Weighted clusters for the spin-1 Heisenberg model on a planar tiling (3³; 3⁹), J = (−1, 0.5)

Spins 1 sit on an infinite planar tiling with the polygons (3³; 3⁹) around its vertices. Its 2D cell has two sites (A, B), and A(1,0) is A shifted by (1,0) cells. Each cell's six bonds form two symmetry classes:
class 1, J₁ = −1: A–A(1,0), A–A(0,1), A–A(1,−1) (making a connected net)
class 2, J₂ = 0.5: A–B, A–B(−1,0), A–B(0,−1) (making a connected net)
H = Σ J Sᵢ·Sⱼ counts each bond once, with ħ = 1. Bound the ground-state energy per site, e.

Bounds are rounded outwards (lower ones down, upper ones up), and a tiny safety margin can shift even round values. Gaps and percentages come from the printed numbers.

Let c₁, c₂ be the means of ⟨S·S⟩ over each class. Then e = −1.5 c₁ + 0.75 c₂. Adding angular momenta shows −c₁ ≥ −1 on a bond and 3c₂ ≥ −4 on a three-arm star (A, B, B(−1,0), B(0,−1)). Multiplying by 1.5 and 0.25 and summing gives e ≥ −2.5000.

Any state bounds e from above. These repeat a unit along the given cell vectors, perhaps with commuting or disjoint gates on top, so that interval arithmetic can evaluate them on the infinite lattice.
optimized unit | repeated by | e ≤
two unentangled spins | (1,0) (0,1) | −2.25 + 10⁻⁶
two spins with 6 commuting gates exp(−iθSᶻSᶻ), one a bond, in local axes | (1,0) (0,1) | −2.3066
one 10-site cluster | (2,−3) (1,1) | −2.2904
two 10-site clusters joined by six 3-site gates | (5,−5) (1,1) | −2.3081

For Anderson's cluster bound, spread one cell's total couplings, −3 for c₁ and 1.5 for c₂, over the matching terms in a cluster, to make an operator W. Averaged over its symmetry copies, ⟨W⟩ = 2e in the ground state, so e ≥ λ/2 for its lowest eigenvalue λ. The weights can be tuned, and other terms added with weights that cancel over equivalent places, since neither changes that average. These are six of 44 clusters tried with tuned weights, each the best trade-off of bound and simplicity in its size range, except V, picked as a weaker contrast:
I, B with its three neighbours: B, A, A(1,0), A(0,1)
II, B with its three neighbours and one further site: B, A, A(1,0), A(0,1), A(1,1)
III, B with its three neighbours and three further sites: B, A, A(1,0), A(0,1), A(1,1), A(1,−1), A(−1,1)
IV, B with its three neighbours and four further sites: B, A, A(1,0), A(0,1), A(1,−1), A(−1,1), A(−1,0), A(0,−1)
V, a class-1 bond with six of its 13 neighbours: A, A(1,0), A(0,1), A(1,−1), B(0,−1), B(1,−1), A(1,1), A(−1,1)
VI, A with its nine neighbours: A, B, B(−1,0), B(0,−1), A(1,0), A(−1,0), A(0,1), A(0,−1), A(1,−1), A(−1,1)

The table has certified lower bounds on e, with the number of free weights in brackets. The gap is from a row's best bound to the best trial state's energy, relative to that energy's magnitude, 2.3081.
cluster | sites | bonds by class | equal weights | tuned weights | added pair terms | added four-site terms | gap | seconds
I | 4 | 3+3 | −2.5001 | none free | none free | none free | 8.3% | <0.1
II | 5 | 5+3 | −2.4684 | −2.4493 (3) | −2.4493 (6) | −2.4493 (7) | 6.1% | 0.1
III | 7 | 9+3 | −2.4407 | −2.4149 (1) | −2.4149 (2) | none free | 4.6% | 0.2
IV | 8 | 12+3 | −2.4505 | −2.4070 (7) | −2.3936 (20) | −2.3907 (61) | 3.6% | 6
V | 8 | 9+4 | −2.4732 | −2.4506 (5) | −2.4405 (16) | −2.4398 (33) | 5.7% | 2
VI | 10 | 12+9 | −2.4143 | −2.3822 (3) | −2.3821 (6) | not run | 3.2% | 26
On VI, tuned weights close 30% of the gap from −2.4143 and added pair terms 0.094%. The 7 sites of III beat the 8 of V by 0.0249.

Number the sites of VI from 1 to 10. Each row's terms share its weight evenly.
for | terms | equal weight | mean in a ground state of that W | tuned weight
c₁ | 1–5, 1–6, 1–7, 1–8, 1–9, 1–10 | −1.5 | 0.981 | −4.08
c₁ | 5–7, 6–10, 8–9 | −0.75 | 0.999 | 1.06
c₁ | 5–9, 6–8, 7–10 | −0.75 | 0.962 | 0.02
c₂ | 1–2, 1–3, 1–4 | 0.5 | −1.154 | 1.12
c₂ | 2–5, 2–7, 3–6, 3–10, 4–8, 4–9 | 1 | −1.309 | 0.38
Equal weights let c₂ be −1.309 on 2–5 but −1.154 on the equivalent 1–2. Tuning gives these two terms the weights 0.063 and 0.37, and both means become −1.200 in a mixture of the tuned W's lowest states. For total Sᶻ = 0, 1, 2, 3, 4, W's lowest levels are −4.7650, −4.7650, −4.7642, −4.7642, −4.7642, and no other sector goes below the least of them. With these rounded weights, interval Cholesky factorization proves W ≥ −4.7651, so e ≥ −2.3826. The table's −2.3822 comes from a separate certificate, with the weights tuned to seven decimals.

The best lower bound is the table's entry for VI with added pair terms, whose certificate isn't printed. So −2.3821 ≤ e ≤ −2.3081, which is 0.0581 to 0.1321 below the unentangled state's −2.25. Quantum Monte Carlo on 968 sites at temperature 1/20 gives an uncertified −2.3236 ± 0.0007, 79% of the way from the lower bound to the upper.
uncertified mean | optimum of cluster VI | best trial state | difference × coefficient in e
c₁ | 0.9883 | 0.9767 | 0.0174
c₂ | −1.1994 | −1.1242 | 0.0564
The last column adds up to 0.0738, which differs from cluster VI's gap of 0.0740 owing to rounding.

Retuning cluster IV, without added terms, at other values of J₂ gives these bounds, beside its uncertified means:
J₂ | e ≥ | c₁ | c₂
−0.1 | −1.6501 | 1.00 | 1.00
0.1 | −1.6746 | 1.00 | −1.18
0.3 | −2.0361 | 0.99 | −1.22
0.7 | −2.7830 | 0.97 | −1.26
0.9 | −3.1621 | 0.97 | −1.27
1.3 | −3.9256 | 0.96 | −1.28
Used as a trial state at another J₂, the original ground state has energy e + (1.5 c₂)(J₂ − 0.5), which can't be below that row's bound. Since e ≤ −2.3081, J₂ = 1.3 gives c₂ ≥ (−3.9256 + 2.3081)/1.2 ≥ −1.348 and J₂ = 0.1 gives c₂ ≤ (−1.6746 + 2.3081)/(−0.6) ≤ −1.055.